Ground-state bootstrap of two coupled Kerr oscillators with two-photon driving

Bosonic modes a and b have, with no cut-off on the number of quanta,
  H = a†²a² − 2a†a − 0.25(a†² + a²) + b†²b² − 2b†b − 0.25(b†² + b²) − 0.5(a†b + b†a).
Bound its lowest eigenvalue E₀ on both sides.

Bounds, including derived ones, are rounded outwards (lower ones down, upper ones up). Widths and growth factors come from the printed numbers, and keep two significant digits.

Means are taken in a ground state, averaged over (a, b) → (−a, −b), (a, b) → (b, a) and complex conjugation, so they are real. The equations of motion are
  [a, H] = 2a†a² − 0.5a† − 2a − 0.5b
  [b, H] = 2b†b² − 0.5a − 0.5b† − 2b
Stationarity, ⟨[O, H]⟩ = 0, gives
  O = a²: 4⟨a†a³⟩ − 2⟨a²⟩ − ⟨a†a⟩ − ⟨ab⟩ − 0.5 = 0
  O = ab: 2⟨a†a²b⟩ + 2⟨b†ab²⟩ − 0.5⟨a²⟩ − 4⟨ab⟩ − ⟨b†a⟩ − 0.5⟨b²⟩ = 0
  O = b²: 4⟨b†b³⟩ − ⟨ab⟩ − 2⟨b²⟩ − ⟨b†b⟩ − 0.5 = 0
No operator lowers the ground energy, so ⟨O†[H, O]⟩ ≥ 0:
  O = a: −2⟨a†²a²⟩ + 0.5⟨a²⟩ + 2⟨a†a⟩ + 0.5⟨b†a⟩ ≥ 0
  O = a†: 2⟨a†²a²⟩ − 0.5⟨a²⟩ + 2⟨a†a⟩ − 0.5⟨b†a⟩ − 2 ≥ 0
  O = a†a: ⟨a²⟩ + 0.5⟨b†a⟩ ≥ 0
  O = a†b: 2⟨a†²b†a²b⟩ − 2⟨a†b†²ab²⟩ + 0.5⟨a†b†a²⟩ − 0.5⟨b†a²b⟩ + 0.5⟨a†ab²⟩ + 4⟨a†b†ab⟩ − 0.5⟨b†²ab⟩ − 2⟨b†²b²⟩ + 0.5⟨b†a⟩ + 0.5⟨b²⟩ ≥ 0

For a short certificate, H equals −6.5 + v†Gv, where the positive pivots of G's Gaussian elimination show that it is a sum of squares:
  v = (b², a², b†b, b†a, a†b, a†a, 1), G = [0.101, 0.0934, 0, 0, 0, 0, −0.25; 0.0934, 0.101, 0, 0, 0, 0, −0.25; 0, 0, 0.899, −0.224, 0.224, −0.108, −1.5035; 0, 0, −0.224, 0.108, −0.0934, 0.224, −0.026; 0, 0, 0.224, −0.0934, 0.108, −0.224, −0.026; 0, 0, −0.108, 0.224, −0.224, 0.899, −1.5035; −0.25, −0.25, −1.5035, −0.026, −0.026, −1.5035, 6.5], pivots ≈ 0.10, 0.015, 0.90, 0.052, 0.025, 0.021, 0.049
So E₀ ≥ −6.5.

By themselves, squares O†O with O above degree 2 add nothing, since their leading terms can't cancel. They count in the rows that impose both ⟨O†O⟩ ≥ 0 and ⟨O†[H, O]⟩ ≥ 0. The table has the least and greatest ⟨H⟩ that the constraints allow, for all O up to a degree, from exactly checked semidefinite duals. The width between them is relative to 1.23, the best upper bound's gain over the best coherent state, whose energy is about −4.5.

constraints | free moments | lower | upper | width | seconds
squares only | 15 | −5.94 | none | — | 0.04
both, degree 2 | 21 | −5.90 | −1.25 | 3.8 | 0.1
both, degree 3 | 44 | −5.822 | −4.75 | 0.87 | 0.3
both, degree 4 | 78 | −5.7350 | −5.58 | 0.13 | 2
both, degree 5 | 125 | −5.73397636 | −5.7317 | 0.0019 | 13

A trial state with 30 oscillator states a mode gives E₀ ≤ −5.73397635. With constraints left out at degree 4, each bound's distance from the opposite end of the best interval, [−5.73397636, −5.73397635], grows by the factor in brackets:

restriction | lower | upper
O above degree 2 only annihilates | −5.86 (×120) | −1.98 (×24)
O above degree 2 has at most one creation operator | −5.779 (×44) | −4.07 (×11)
no O above degree 2 mixes modes | −5.804 (×68) | −4.35 (×9.0)
⟨O†[H, O]⟩ ≥ 0 only to degree 3, stationarity kept | −5.7353 (×1.3) | −5.45 (×1.8)
⟨O†O⟩ only to degree 3 | −5.796 (×61) | −5.42 (×2.0)

With ⟨H⟩ at most the trial state's energy, the constraints bound other means, beside uncertified values.

mean of | certified at degree 4 | an optimum with squares only
a†a | [1.726, 1.743] | 1.81
a†²a² | [1.871, 1.909] | 1.94
a†² + a² | [2.050, 2.070] | 2.11
a†b + b†a | [3.077, 3.098] | 3.06
a†b† + ab | [2.523, 2.555] | 2.58
a†b†ab | [2.815, 2.872] | 3.10

The best coherent state, rounded to a = 1.2 and b = 1.2, gives E₀ ≤ −4.492. On the Fock states |1, 2⟩, |2, 1⟩, |2, 3⟩, |3, 2⟩, |4, 1⟩,
  H = [−4, −1, 0, −0.25√6, 0; −1, −4, −0.25√6, 0, −0.5√3; 0, −0.25√6, −2, −1.5, 0; −0.25√6, 0, −1.5, −2, −√2; 0, −0.5√3, 0, −√2, 2],
and the vector (0.94, 1, 0.37, 0.42, 0.2) gives E₀ ≤ −5.34. The ratio ⟨a†²a²⟩/⟨a†a⟩² is in [0.615, 0.641], so the number distribution is narrower than Poisson's. The covariance of a†a and b†b is negative, in [−0.23, −0.10].